Quantum Max Cut on a triangle-free graph with 14 vertices and 17 edges

On 14 qubits, hᵢⱼ = (1 − SWAPᵢⱼ)/2 projects on a singlet. Bound the top eigenvalue λ of Σ hᵢⱼ over the 17 edges 1–2, 1–13, 2–3, 3–4, 4–5, 5–6, 6–7, 6–13, 7–8, 7–12, 8–9, 9–10, 10–11, 10–14, 11–12, 12–13, 13–14.

Bounds are rounded outwards (lower ones down, upper ones up). Percentages come from the printed bounds, and the share of λ that the matching achieves is rounded down.

Any state's score bounds λ from below. A maximum cut, {1,3,5,7,9,11,13,14} | {2,4,6,8,10,12}, misses 1–13, 13–14, and scores 15/2 as a product state. Singlets on the matching 1–13, 2–3, 4–5, 6–7, 8–9, 10–14, 11–12 leave 1/4 on the other edges, and score 7 + 10/4 = 9.5.

From above, a star of d edges has Σh ≤ (d+1)/2, so the positive parts of 2⟨h⟩ − 1 form a fractional matching. Its dual, yᵢ + yⱼ ≥ 1 with y = 1 on {2,4,6,8,10,12,13} (0 elsewhere), gives λ ≤ (17 + 7)/2 = 12.

Squares of Hermitian operators are nonnegative, and expand by h² = h and {hᵢⱼ, hᵢₖ} = (hᵢⱼ + hᵢₖ − hⱼₖ)/2.
  (3 − 2(h₁,₂ + h₂,₃))² = 9 − 6(h₁,₂ + h₂,₃) − 2h₁,₃, weight 15
  (3 − 2(h₃,₄ + h₄,₅))² = 9 − 6(h₃,₄ + h₄,₅) − 2h₃,₅, weight 15
  (5 − 3(h₅,₆ + h₆,₇) − h₆,₁₃)² = 25 − 15(h₅,₆ + h₆,₇) − 6h₆,₁₃ − 4.5h₅,₇ − 1.5(h₅,₁₃ + h₇,₁₃), weight 6
  (3 − 2(h₇,₈ + h₈,₉))² = 9 − 6(h₇,₈ + h₈,₉) − 2h₇,₉, weight 15
  (2 − (h₉,₁₀ + h₁₀,₁₁ + h₁₀,₁₄))² = 4 − 2(h₉,₁₀ + h₁₀,₁₁ + h₁₀,₁₄) − 0.5(h₉,₁₁ + h₉,₁₄ + h₁₁,₁₄), weight 45
  (5 − 3(h₇,₁₂ + h₁₁,₁₂) − h₁₂,₁₃)² = 25 − 15(h₇,₁₂ + h₁₁,₁₂) − 6h₁₂,₁₃ − 4.5h₇,₁₁ − 1.5(h₇,₁₃ + h₁₁,₁₃), weight 6
  (4 − 2(h₁,₁₃ + h₁₃,₁₄) − (h₆,₁₃ + h₁₂,₁₃))² = 16 − 8(h₁,₁₃ + h₁₃,₁₄) − 4.5(h₆,₁₃ + h₁₂,₁₃) − (h₁,₆ + h₁,₁₂ + h₆,₁₄ + h₁₂,₁₄) − 2h₁,₁₄ − 0.5h₆,₁₂, weight 10
  (5 − 2(h₁,₁₃ + h₆,₁₃ + h₁₂,₁₃ + h₁₃,₁₄))² = 25 − 10(h₁,₁₃ + h₆,₁₃ + h₁₂,₁₃ + h₁₃,₁₄) − 2(h₁,₆ + h₁,₁₂ + h₁,₁₄ + h₆,₁₂ + h₆,₁₄ + h₁₂,₁₄), weight 1
The weighted sum is ≥ 0, with constant 15×9 + 15×9 + 6×25 + 15×9 + 45×4 + 6×25 + 10×16 + 25 = 1070. Dropping non-edges, each coefficient of −h should reach 90:
  1–2: 15×6 = 90
  1–13: 10×8 + 10 = 90
  2–3: 15×6 = 90
  3–4: 15×6 = 90
  4–5: 15×6 = 90
  5–6: 6×15 = 90
  6–7: 6×15 = 90
  6–13: 6×6 + 10×4.5 + 10 = 91
  7–8: 15×6 = 90
  7–12: 6×15 = 90
  8–9: 15×6 = 90
  9–10: 45×2 = 90
  10–11: 45×2 = 90
  10–14: 45×2 = 90
  11–12: 6×15 = 90
  12–13: 6×6 + 10×4.5 + 10 = 91
  13–14: 10×8 + 10 = 90
So λ ≤ 1070/90 < 11.8889.

Diagonalization certifies 10.7267 ≤ λ ≤ 10.7268. Measured from the lower end, the stars are 12% off and these squares 11%. At level k of a hierarchy, a semidefinite program finds the best sum of squares of degree-k polynomials in Paulis or swaps:
  Pauli level 1 (91 moments): λ ≤ 15.6279, 46% off
  swap level 1 (3094 moments, 6 s): λ ≤ 11.1447, 3.9% off
  Pauli level 2 (3094 moments, 9 s): λ ≤ 10.8811, 1.4% off

Uncertified ⟨h⟩ at swap level 1 (in brackets, the top eigenstate): 0.76 (0.84) on 1–2, 0.62 (0.52) on 1–13, 0.66 (0.51) on 2–3, 0.74 (0.85) on 3–4, 0.68 (0.51) on 4–5, 0.71 (0.83) on 5–6, 0.64 (0.53) on 6–7, 0.53 (0.42) on 6–13, 0.63 (0.65) on 7–8, 0.64 (0.67) on 7–12, 0.78 (0.73) on 8–9, 0.63 (0.69) on 9–10, 0.62 (0.68) on 10–11, 0.64 (0.39) on 10–14, 0.74 (0.69) on 11–12, 0.49 (0.38) on 12–13, 0.64 (0.84) on 13–14. The relaxation puts 7.561 on the 21 pairs within {1…6,13}, where a total spin ≥ 1/2 allows (7 − 1)(7 + 3)/8 = 7.5. That constraint alone gives 11.1392, closing 1% of the gap. Summed before rounding, the relaxation puts 3.134 on 10–11, 10–14, 11–12, 12–13, 13–14, whose top eigenvalue is ≈ 3.118. That constraint alone gains almost nothing.

By the printed squares alone, the matching achieves 9.5/11.8889 ≥ 79.9% of λ.